Quantum bond vibrations in a C₁₆H₁₄ skeleton with one six-membered ring and one eight-membered ring

In a Su–Schrieffer–Heeger model without Coulomb terms, 16 π electrons in all, each of spin ½, move on 16 carbon atoms, bonded along 1–2–3–4–5–6–7–8–9–10–5, 6–16–15–14–13–12–11–7. The one-electron matrix h has −t on each of the 17 bonds, and each t is the coordinate of its own untruncated oscillator, with the potential (t − 1)²/κ and the quantum ω. In units of an unstrained bond's hopping, κ = 0.5 and ω = 0.05. Enclose the ground energy E, counted from the free oscillators' zero-point energy.

Bounds are rounded outwards (lower ones down, upper ones up), and both terms of a bond's energy are rounded so as to lower it. The tables' gaps come from the printed numbers.

At t = 1, det(x + h) = x¹⁶ − 17x¹⁴ + 115x¹² − 400x¹⁰ + 765x⁸ − 788x⁶ + 387x⁴ − 62x² + 1. The occupied Hückel levels are −2.354, −1.848, −1.663, −1.492, −1.260, −1.093, −0.500, −0.135, which give −20.690. A Lewis structure that doubles 1–2, 3–4, 5–10, 6–16, 7–11, 8–9, 12–13, 14–15, at t = 1.5, gives E ≤ −8·2.5 = −20.

At any geometry the electrons' energy is at least −tr|X|, with X = h − μ, and tr|X| ≤ tr(A + XA⁻¹X)/2 for every matrix A > 0. That is quadratic in the t's, so H lies above a set of softened harmonic oscillators. For μ = 0 and a diagonal A, each atom adds −A/2. A bond gains −ct², with c the mean of 1/A on its two atoms, and its ground energy is −c/(1 − κc) + (ω/2)(√(1 − κc) − 1).
A = 2, as in McClelland's bound, gives E ≥ −16·1 − 17(0.6667 + 0.0034) = −27.3917. Better, take A = 1.4 on the one atom with one bond, 1.9 on the twelve atoms with two bonds and 2.3 on the three atoms with three bonds:
one bond of type 1–2: c = 165/266, 1 − κc = 367/532, energy −0.8992 − 0.0043
nine bonds of type 2–2: c = 10/19, 1 − κc = 14/19, energy −0.7143 − 0.0036
five bonds of type 2–3: c = 210/437, 1 − κc = 332/437, energy −0.6326 − 0.0033
two bonds of type 3–3: c = 10/23, 1 − κc = 18/23, energy −0.5556 − 0.0029
So E ≥ −(1·1.4 + 12·1.9 + 3·2.3)/2 − 1·0.9035 − 9·0.7179 − 5·0.6359 − 2·0.5585 = −27.2111.

From above, relaxing the bonds to t = 1 + κp, with p the bond order, moves the levels to −3.02, −2.41, −2.19, −1.96, −1.62, −1.45, −0.75, −0.37, at an elastic cost of 3.467. From the unrounded levels, that determinant gives E ≤ −24.102, and mixing in states with one phonon and one electron–hole pair gives E ≤ −24.123 (30 ms). The unrounded levels' HOMO–LUMO gap goes from 0.269 to 0.735. The tables give upper minus lower bound relative to the upper bound's gain over Hückel, here 3.433. The choice A = |X|, with μ at the Fermi level, makes the inequality exact at one geometry. At the relaxed one its diagonal is 1.32, 1.82, 1.69, 1.68, 2.02, 1.94, 2.00, 1.69, 1.76, 1.69, 1.62, 1.70, 1.66, 1.67, 1.68, 1.63. The first two rows are worked above, and each later bound is a separate certificate with a full matrix A.
A | E ≥ | gap
a number | −27.3917 | 95%
by number of bonds | −27.2111 | 90%
|X| with every t ≈ 1.30 | no bound: the oscillators are unstable | undefined
|X| at the relaxed geometry | −24.212 | 2.6%
optimized (9 ms) | −24.211 | 2.6%

At the relaxed geometry the comparison potential touches the true one and is convex, so for classical nuclei that geometry is the global minimum (to 10⁻⁶ in energy). The optimized A leaves frequencies of 0.50 to 0.88 times ω. Against the determinant it loses 0.109, 1.0% of that in the potential's minimum and 99.0% in zero-point energy, while the phonon admixture gains 0.021. Uncertified:
bonds | Hückel p | relaxed t | mean t in the lower bound
1–2 | 0.87 | 1.45 | 1.45
2–3 | 0.49 | 1.21 | 1.21
3–4 | 0.78 | 1.42 | 1.42
4–5 | 0.47 | 1.20 | 1.21
5–6 | 0.58 | 1.30 | 1.30
5–10 | 0.54 | 1.28 | 1.28
6–7 | 0.55 | 1.29 | 1.28
6–16 | 0.40 | 1.18 | 1.18
7–8 | 0.66 | 1.33 | 1.33
7–11 | 0.37 | 1.16 | 1.17
8–9 | 0.60 | 1.31 | 1.31
9–10 | 0.71 | 1.35 | 1.35
11–12 | 0.82 | 1.43 | 1.42
12–13 | 0.45 | 1.19 | 1.20
13–14 | 0.79 | 1.42 | 1.41
14–15 | 0.46 | 1.19 | 1.20
15–16 | 0.80 | 1.43 | 1.42

one change | range of relaxed t | E ≥, relaxed A | E ≥, optimized A | E ≤ | gap
ω = 0.03 | as above | −24.168 | −24.168 | −24.115 | 1.5%
ω = 0.3 | as above | −24.759 | −24.721 | −24.215 | 14%
ω = 0.5 | as above | −25.196 | −25.097 | −24.276 | 23%
ω = 1 | as above | −26.290 | −25.955 | −24.396 | 42%
κ = 0.1 | 1.04 to 1.09 | −21.394 | −21.394 | −21.368 | 3.8%
κ = 0.2 | 1.07 to 1.18 | −22.097 | −22.097 | −22.051 | 3.4%
κ = 0.3 | 1.10 to 1.27 | −22.801 | −22.800 | −22.738 | 3.0%
κ = 1.2 | 1.33 to 2.13 | −29.223 | −29.222 | −29.077 | 1.7%
κ = 1.5 | 1.39 to 2.43 | −31.404 | −31.403 | −31.241 | 1.5%